Quantum Max Cut on a tree with 8 vertices, with weights

On 8 qubits, hᵢⱼ = (1 − SWAPᵢⱼ)/2 projects on a singlet. Bound the top eigenvalue λ of Σ w hᵢⱼ over the 7 edges:
w = 3 on 5–6, 6–7
w = 2 on 1–2, 2–3, 2–6, 6–8
w = 1 on 3–4

Bounds are rounded outwards (lower ones down, upper ones up). Percentages come from the printed bounds, and the share of λ that the matching achieves is rounded down.

Any state's score bounds λ from below. A maximum cut, {1,3,6} | {2,4,5,7,8}, takes every edge, and scores 15/2 as a product state. Singlets on the matching 1–2, 3–4, 6–7 leave 1/4 on the other edges, and score 6 + 9/4 = 8.25.

From above, a star of d edges has Σh ≤ (d+1)/2, so the positive parts of 2⟨h⟩ − 1 form a fractional matching. Its dual, yᵢ + yⱼ ≥ w with y = 3 on {6} and 1 on {1,2,3} (0 elsewhere), gives λ ≤ (15 + 6)/2 = 10.5.

Squares of Hermitian operators are nonnegative, and expand by h² = h and {hᵢⱼ, hᵢₖ} = (hᵢⱼ + hᵢₖ − hⱼₖ)/2.
  (7 − 5h₁₂ − 3h₂₃ − 2h₂₆)² = 49 − 32.5h₁₂ − 22.5h₂₃ − 16h₂₆ − 7.5h₁₃ − 5h₁₆ − 3h₃₆, weight 53
  (7 − 3h₂₃ − 6h₃₄)² = 49 − 24h₂₃ − 39h₃₄ − 9h₂₄, weight 22
  (9 − h₂₆ − 5(h₅₆ + h₆₇) − 3h₆₈)² = 81 − 10.5h₂₆ − 42.5(h₅₆ + h₆₇) − 28.5h₆₈ − 2.5(h₂₅ + h₂₇) − 1.5h₂₈ − 12.5h₅₇ − 7.5(h₅₈ + h₇₈), weight 35
  (10 − 2h₂₆ − 5(h₅₆ + h₆₇) − 3h₆₈)² = 100 − 23h₂₆ − 50(h₅₆ + h₆₇) − 33h₆₈ − 5(h₂₅ + h₂₇) − 3h₂₈ − 12.5h₅₇ − 7.5(h₅₈ + h₇₈), weight 22
The weighted sum is ≥ 0, with constant 53×49 + 22×49 + 35×81 + 22×100 = 8710. Dropping non-edges, each coefficient of −h should reach 862w:
  1–2: 53×32.5 = 1722.5, short by 1.5
  2–3: 53×22.5 + 22×24 = 1720.5, short by 3.5
  2–6: 53×16 + 35×10.5 + 22×23 = 1721.5, short by 2.5
  3–4: 22×39 = 858, short by 4
  5–6, 6–7: 35×42.5 + 22×50 = 2587.5
  6–8: 35×28.5 + 22×33 = 1723.5, short by 0.5
Since h ≤ 1, λ ≤ (8710 + 12)/862 < 10.1184.

Diagonalization certifies 9.87118 ≤ λ ≤ 9.87119. Measured from the lower end, the stars are 6.4% off and these squares 2.5%. At level k of a hierarchy, a semidefinite program finds the best sum of squares of degree-k polynomials in Paulis or swaps:
  Pauli level 1 (22 moments): λ ≤ 15.0001, 52% off
  swap level 1 (157 moments): λ ≤ 9.8913, 0.20% off
  Pauli level 2 (157 moments): λ ≤ 9.8799, 0.088% off
  swap level 1 plus products of two edges (207 moments): λ ≤ 9.87119, <0.001% off

Uncertified ⟨h⟩ at swap level 1 (in brackets, the top eigenstate), for one edge of each symmetry class: 0.84 (0.84) on 1–2, 0.60 (0.59) on 2–3, 0.43 (0.42) on 2–6, 0.86 (0.86) on 3–4, 0.70 (0.70) on 5–6, 0.56 (0.56) on 6–8.

Total spin 4 scores 0. For each lower total spin S, the top eigenvalue, and its bound from swap level 1 with ⟨hS²⟩ = S(S+1)⟨h⟩ imposed:
  S = 3, irrep [7,1], dimension 8 − 1 = 7: 6.427; bound 6.427
  S = 2, irrep [6,2], dimension 28 − 8 = 20: 9.107; bound 9.155
  S = 1, irrep [5,3], dimension 56 − 28 = 28: 9.871; bound 9.891
  S = 0, irrep [4,4], dimension 70 − 56 = 14: 9.248; bound 9.252
Only S = 1 has a bound reaching λ.

By the printed squares alone, the matching achieves 8.25/10.1184 ≥ 81.5% of λ.